The mean repulsion in the lowest ³D level of Fe²²⁺, from bounds on energies

Fe²²⁺ has four electrons around a clamped point nucleus of charge Z = 26. In the continuum, H = Σᵢ(pᵢ²/2 − 26/rᵢ) + Σᵢ<ⱼ 1/rᵢⱼ hartree. The sector ³D has spin 1, L = 2 and even parity, with multiplets at E₁ ≤ E₂ ≤ …. Enclose the mean of A = Σᵢ<ⱼ 1/rᵢⱼ in the exact state at E₁.

Bounds are rounded outwards (lower ones down, upper ones up), with the last percentage rounded down. Widths and that percentage come from the printed numbers.

Let E(s) be the lowest ³D level of H + sA. Using the exact state as a trial function for it gives E(s) ≤ E₁ + s⟨A⟩. So an upper bound on E₁ and a lower bound on E(s) confine ⟨A⟩, from below if s > 0 and from above if s < 0. With 320 Gaussians exp(−Σ aᵢⱼ rᵢ·rⱼ) times (uₓ + iu_y)(vₓ + iv_y), with u and v linear in the rᵢ, projected on ³D, E₁ ≤ −764.052. That state has ⟨A⟩ = 33.166, which isn't a bound. A separate calculation gives E₁ ≥ −764.094 and E₂ ≥ −762.801.

The free step is s = −1, where the sector begins with 1s²2s3d and 1s²2p3p at −798.056. It gives ⟨A⟩ ≤ 34.004. For comparison, unscreened orbitals (98.2% 1s²2s3d and 1.8% 1s²2p3p) have 1.3399Z = 34.837.

Smaller steps need Temple's inequality, and so a lower bound ρ on the second level of H + sA. For s > 0, A ≥ 0 lets ρ stay at −762.801. For s < 0, H + sA = (1 − |s|)H + |s|(H − A), so ρ = −762.801(1 − |s|) − 798.056|s| will do. We reoptimize the Gaussians for each s, and use the form of the inequality that weights the residual by inverse kinetic energy, in ball arithmetic. The sixth column is the width of E(s)'s enclosure divided by the size of s.
s | ρ | E(s) ≤ | E(s) ≥ | ⟨A⟩ | width per step | seconds
−0.02 | −763.507 | −764.715 | −764.983 | ≤ 46.6 | 13 | 200
−0.005 | −762.978 | −764.218 | −764.480 | ≤ 85.6 | 52 | 190
−0.002 | −762.872 | −764.118 | −764.379 | ≤ 164 | 130 | 190
0.002 | −762.801 | −763.985 | −764.261 | ≥ −105 | 140 | 190
0.005 | −762.801 | −763.886 | −764.187 | ≥ −27.0 | 60 | 190
0.02 | −762.801 | −763.389 | −763.946 | ≥ 5.3 | 28 | 200

The best steps are 0.02 and −1, so 5.3 ≤ ⟨A⟩ ≤ 34.004, a width of 87% of 33.166. At s = 0 the same inequality gives E₁ ≥ −764.325, a width of only 0.27.

With −764.094 ≤ E₁ ≤ −764.052, the virial theorem 2E₁ = ⟨A⟩ − 26⟨Σ1/rᵢ⟩ puts ⟨Σ1/rᵢ⟩ in [58.9, 60.1], against 61.39 without repulsion. By Jensen's inequality the mean distance between two electrons is at least 6/34.004 ≥ 0.176, and the trial state's is 0.338. The unscreened 34.837 is at least 2.4% too high.